Exactly solvable pieces for the spin-1 Heisenberg model on the star lattice with centred dodecagons, J = (−1, 3/4, 1)

Spins 1 sit on the infinite star lattice with centred dodecagons. Its 2D cell has seven sites (A, B1 to B6), and B5(1,−1) is B5 shifted by (1,−1) cells. Each cell's 21 bonds form three symmetry classes:
class 1, J₁ = −1: B1–B2, B1–B3, B2–B3, B4–B5, B4–B6, B5–B6 (making triangles)
class 2, J₂ = 3/4: B1–B5(1,−1), B2–B4, B3–B6(1,0) (making dimers)
class 3, J₃ = 1: A–B1(0,1), A–B1(−1,1), A–B2, A–B2(0,1), A–B3, A–B3(−1,1), A–B4, A–B4(0,1), A–B5, A–B5(1,0), A–B6(1,0), A–B6(0,1) (spokes, making a connected net)
H = Σ J Sᵢ·Sⱼ counts each bond once, with ħ = 1. Bound the ground-state energy per site, e.

Decimal bounds are rounded outwards (lower ones down, upper ones up). Gaps and percentages come from the printed numbers.

Let cₖ be the mean of ⟨S·S⟩ over class k. The classes have 6/7, 3/7 and 12/7 bonds per site, so e = −(6/7)c₁ + (9/28)c₂ + (12/7)c₃. An operator inequality on a small piece, averaged over its symmetry copies, constrains c₁, c₂ and c₃ in any state. Minimizing e under such constraints gives a lower bound. A piece's sites are numbered as listed, and a sum of spins shares its letter with its quantum number.

Single bonds allow −2 ≤ c₁, c₂, c₃ ≤ 1, so e ≥ −69/14, with the optimum c = (1, −2, −2).

Stars.
(a) On the three-arm star {B1, A(0,−1), A(1,−1), B5(1,−1)}, K = S₂+S₃+S₄ and T = S₁+K give S₁·K = (1/2)T(T+1) − (1/2)K(K+1) − 1, with minimum −4 at (K, T) = (3, 2) (next −3 at (2, 1), then −2 at (1, 0)). Its bonds 1–4 (class 2) and 1–2, 1–3 (class 3) give c₂ + 2c₃ ≥ −4, which the last optimum's −6 violates.
(b) On the twelve-arm star {A, B2, B3, B4, B5, B1(0,1), B2(0,1), B4(0,1), B5(1,0), B6(1,0), B6(0,1), B1(−1,1), B3(−1,1)}, K = S₂+…+S₁₃ and T = S₁+K give S₁·K = (1/2)T(T+1) − (1/2)K(K+1) − 1, with minimum −13 at (K, T) = (12, 11) (next −12 at (11, 10), then −11 at (10, 9)). Its twelve bonds of class 3 give 12c₃ ≥ −13, which the last optimum's −24 violates.
By c₁ ≤ 1, (a) and (b), e = (6/7)(−c₁) + (9/28)(c₂ + 2c₃) + (5/56)(12c₃) ≥ −6/7 − 9/7 − 65/56 = −185/56, now at c = (1, −11/6, −13/12).

Simplices.
(c) On the triangle {A, B1(0,1), B5(1,0)}, T = S₁+S₂+S₃ gives S₁·S₂ + S₁·S₃ + S₂·S₃ = (1/2)T(T+1) − 3, with minimum −3 at T = 0 (next −2 at 1, then 0 at 2). Its bonds 2–3 (class 2) and 1–2, 1–3 (class 3) give c₂ + 2c₃ ≥ −3, which the last optimum's −4 violates.
By c₁ ≤ 1, (b) and (c), e = (6/7)(−c₁) + (5/56)(12c₃) + (9/28)(c₂ + 2c₃) ≥ −6/7 − 65/56 − 27/28 = −167/56, now at c = (1, −5/6, −13/12).

Complete multipartite pieces.
(d) On the square {A, A(1,0), B1(0,1), B5(1,0)} (opposite corners first), K = S₁+S₂, L = S₃+S₄ and T = K+L give K·L = (1/2)T(T+1) − (1/2)L(L+1) − (1/2)K(K+1), with minimum −6 at (K, L, T) = (2, 2, 0) (next −5 at (2, 2, 1)). Its four bonds of class 3 give 4c₃ ≥ −6, which the last optimum's −13/3 satisfies.
They gain nothing, as c = (1, −5/6, −13/12) still satisfies all 3 inequalities kept for these pieces. The others are 2c₁ + 2c₃ ≥ −6, from equal weights on the square {A, B1, B2, B3} (opposite corners first); and c₁ + c₂ + 2c₃ ≥ −6, from equal weights on the square {A, B2, B3, B4} (opposite corners first).

Pieces with weighted inner bonds.
(e) On the bow tie {A, B2, B4, B3, B6(1,0)}, K = S₂+S₃, L = S₄+S₅, M = K+L and T = S₁+M give 2S₁·M + S₄·S₅ + S₂·S₃ = T(T+1) − M(M+1) + (1/2)L(L+1) + (1/2)K(K+1) − 6, with minimum −8 at (K, L, M, T) = (1, 1, 2, 1), (1, 2, 3, 2) and (2, 2, 4, 3) (next −7 at (0, 1, 1, 0) and (0, 2, 2, 1)), up to swapping like groups of sites. Its bonds 2–3, 4–5 (class 2) and 1–2, 1–3, 1–4, 1–5 (class 3), counted with their weights, give 2c₂ + 8c₃ ≥ −8, which the last optimum's −31/3 violates.
By c₁ ≤ 1, (b) and (e), e = (6/7)(−c₁) + (1/28)(12c₃) + (9/56)(2c₂ + 8c₃) ≥ −6/7 − 13/28 − 9/7 = −73/28, now at c = (1, 1/3, −13/12).

Trial states give upper bounds.
Put B1, B2, B3, B4, B5 and B6 down and A up in every cell. Then 0 of 6, 0 of 3 and 12 of 12 bonds are antiparallel, so c = (1, 1, −1) and e ≤ −9/4 = −2.25.
On each antiparallel bond, with i up and j down, now apply exp(−2iθ SˣᵢSʸⱼ), and write s = sin θ, u = cos θ. These gates commute, and a partner of spin S shortens a site's mean spin by u^(2S). Summing 2S over a site's partners gives m = 24 (A) and 4 (B1, B2, B3, B4, B5, B6). With g = uᵐ⁻¹, a gated bond's ⟨S·S⟩ is multiplied by gᵢgⱼ + s(gᵢ + gⱼ), and any other's by u^(2S) for each partner that its ends don't share:
  c₁ = u⁴
  c₂ = 1
  c₃ = −u²⁶ − su³ − su²³
At s = 0.07, c ≈ (0.9902, 1, −1.0738) and e ≤ −2.3681.

Each row keeps the pieces above it, except in the last column. Gaps run from the exact fractions above to the −2.3681 of the gated state, relative to its magnitude.
pieces added | inequalities kept for these pieces (the strongest for each left side) | e ≥ | gap | e ≥ from these and single bonds
single bonds | 6 | −4.9286 | 108% | −4.9286
stars | 13 | −3.3036 | 40% | −3.3036
simplices | 3 | −2.9822 | 26% | −3.9643
complete multipartite pieces | 3 | −2.9822 | 26% | −4.0715
pieces with weighted inner bonds | 94 | −2.6072 | 10% | −2.6786
The last column also rests on:
  for simplices, e = (6/7)(−c₁) + (15/14)c₃ + (9/28)(c₂ + 2c₃) ≥ −6/7 − 15/7 − 27/28 = −111/28
  for complete multipartite pieces, e = (6/7)(−c₁) + (9/28)c₂ + (3/7)(4c₃) ≥ −6/7 − 9/14 − 18/7 = −57/14
  for pieces with weighted inner bonds, e = (6/7)(−c₁) + (3/28)(−c₂) + (3/14)(2c₂ + 8c₃) ≥ −6/7 − 3/28 − 12/7 = −75/28
Of the inequalities kept in all rows together, 106 aren't printed above, as no bound in the table needs them.

So −2.6072 ≤ e ≤ −2.3681. The gated state leaves slack 0.0098 in c₁ ≤ 1, 0.1144 in (b) and 1.4096 in (e). Multiplied by 6/7, 1/28 and 9/56, that is 4%, 2% and 95% of the gap of 0.2391 (101% in all, owing to rounding). With e ≤ −2.3681, single bonds and the lettered inequalities force c₁ ≥ 0.721; c₂ ≥ −1.898; −1.084 ≤ c₃ ≤ −0.525.

Varying J₃ alone also uses:
  3c₂ + 4c₃ ≥ −6, from weights 3 (3–4) and 1 (1–3, 1–4, 2–3, 2–4) on the braced square {A, A(1,0), B1(0,1), B5(1,0)}
The bound is then a broken line:
J₃ | optimal c | e ≥
0 to 1/4 | (1, −2, 0) | −3/2
1/4 to 3/4 | (1, −1, −3/4) | −33/28 − (9/7)J₃
3/4 to 2 | (1, 1/3, −13/12) | −3/4 − (13/7)J₃